Temple and Lehmann bounds for a Cornell potential with a softened coupling for bottomonium in the s wave

In the continuum in three dimensions, H = −0.2∇² + V(r), in GeV and GeV⁻¹, for two quarks of mass 5, with V(r) = −0.6(1 − e^(−4r))/r + 0.16r. Bound the lowest level E with ℓ = 0, using N-term polynomials in r times r e^(−1.25r) or in r² times r e^(−0.6r²) as reduced radial functions. Errors are relative to the kinetic energy.

Bounds are rounded outwards (lower ones down, upper ones up), and Temple's parameter ρ is rounded down. Errors and the gap come from the printed numbers.

Temple's bound, E ≥ ⟨H⟩ − σ²/(ρ − ⟨H⟩) with σ² = ⟨H²⟩ − ⟨H⟩², follows from (H − E)(H − ρ) ≥ 0. It needs a ρ above ⟨H⟩ and no higher than the rest of this sector's spectrum. Interval arithmetic shows V ≥ 0.5078 − 1.002/r. That Coulomb potential, a constant plus 0.2[−b/r] with b = 5.01, adds 0.2[−b²/(2n + 2)²] to that constant for n nodes. It therefore has its second level at 0.5078 + 0.2[−(5.01/4)²] ≈ 0.1940, so take ρ = 0.19. For reference, node counting gives −0.15568271 < E < −0.15568270, with a kinetic energy near 0.351. The tables give the N-term Ritz upper bound, that state's variance and Temple bound, and Lehmann's lower bound. Brackets give errors from the middle of the node count's interval.

For u = r e^(−1.25r), Hu/u = −0.1/r − 0.3125 + 0.16r + 0.6e^(−4r)/r. ⟨1/r⟩ = 5/4 = 1.25, ⟨r⟩ = 6/5 = 1.2 and ⟨e^(−4r)/r⟩ = 125/676 ≈ 0.184911, so ⟨H⟩ ≈ −0.134553. The square is 0.01/r² + 0.0625/r + 0.06565625 − 0.1r + 0.0256r² − 0.12e^(−4r)/r² − 0.375e^(−4r)/r + 0.192e^(−4r) + 0.36e^(−8r)/r², so ⟨H²⟩ ≈ 0.03125 + 0.07813 + 0.06566 − 0.12000 + 0.04915 − 0.14423 − 0.06934 + 0.01092 + 0.26786 ≈ 0.1694 and σ² ≈ 0.1513. Temple subtracts 0.1513/0.3246 ≈ 0.4661.
With u normalized and ru added, the matrices of 1, H and H² are S ≈ [[1, 1.2], [1.2, 1.92]], H ≈ [[−0.134553, −0.133663], [−0.133663, 0.110156]] and G ≈ [[0.169392, −0.0913699], [−0.0913699, 0.278257]]. From the unrounded entries, Ritz's equation is λ² − 0.359591λ − 0.0680989 ≈ 0. Lehmann's bound, the best Temple bound in the span, is the root below ρ of det(G − ρH − λ(H − ρS)), here λ² − 3.75630λ − 0.951426 ≈ 0.
N | Ritz | its σ² | its Temple bound | Lehmann
1 | −0.134 (6.2%) | 0.151 | −0.601 (127%) | −0.601 (127%)
2 | −0.137 (5.3%) | 0.210 | −0.780 (178%) | −0.239 (24%)
3 | −0.1488 (2.0%) | 0.0704 | −0.357 (57%) | −0.185 (8.4%)
4 | −0.15454 (0.33%) | 0.0136 | −0.195 (11%) | −0.1634 (2.2%)
6 | −0.155665 (0.0050%) | 0.000334 | −0.15664 (0.27%) | −0.15587 (0.053%)
8 | −0.1556809 (0.00051%) | 0.0000163 | −0.155729 (0.013%) | −0.155700 (0.0049%)
At N = 8 (80 ms), the Ritz state's innermost 1% of probability carries 60% of σ², and its outermost 1% carries 7%. The node count's ρ = 0.379 would take Lehmann's bound to −0.1556898 (0.0020%).

For u = r e^(−0.6r²), Hu/u = −0.6/r + 0.72 + 0.16r − 0.288r² + 0.6e^(−4r)/r. ⟨1/r⟩ = 0.4√30/√π ≈ 1.236077, ⟨r⟩ = √30/(3√π) ≈ 1.030065, ⟨r²⟩ = 5/4 = 1.25 and ⟨e^(−4r)/r⟩ ≈ 0.1346281, so ⟨H⟩ ≈ −0.136059. The square is 0.36/r² − 0.864/r + 0.3264 + 0.576r − 0.38912r² − 0.09216r³ + 0.082944r⁴ − 0.72e^(−4r)/r² + 0.864e^(−4r)/r + 0.192e^(−4r) − 0.3456r e^(−4r) + 0.36e^(−8r)/r², so ⟨H²⟩ ≈ 0.8640000 − 1.0679709 + 0.3264000 + 0.5933172 − 0.4864000 − 0.1582179 + 0.2160000 − 0.4758261 + 0.1163186 + 0.0097886 − 0.0094071 + 0.1289688 ≈ 0.056971 and σ² ≈ 0.038459. Temple subtracts 0.038459/0.32606 ≈ 0.1180.
Adding r²u gives S ≈ [[1, 1.25], [1.25, 2.60417]], H ≈ [[−0.136059, −0.177023], [−0.177023, 0.353003]] and G ≈ [[0.0569712, 0.0700021], [0.0700021, 0.517698]]. From the unrounded entries, Ritz's equation is λ² − 0.423590λ − 0.0761919 ≈ 0. Lehmann's is λ² − 0.579271λ − 0.211640 ≈ 0.
N | Ritz | its σ² | its Temple bound | Lehmann
1 | −0.136 (5.6%) | 0.0385 | −0.255 (28%) | −0.255 (28%)
2 | −0.136 (5.6%) | 0.0385 | −0.255 (28%) | −0.254 (28%)
3 | −0.1520 (1.0%) | 0.0162 | −0.200 (13%) | −0.195 (11%)
4 | −0.1525 (0.91%) | 0.0143 | −0.195 (11%) | −0.191 (10%)
6 | −0.15470 (0.28%) | 0.00718 | −0.176 (5.8%) | −0.175 (5.5%)
8 | −0.15526 (0.12%) | 0.00420 | −0.168 (3.5%) | −0.167 (3.2%)
At N = 8 (2.1 s), the Ritz state's innermost 1% of probability carries 43% of σ², and its outermost 1% carries 4%.

With ρ = 0.19, the tables give at best −0.155700 ≤ E ≤ −0.1556809, a gap of 0.0054%.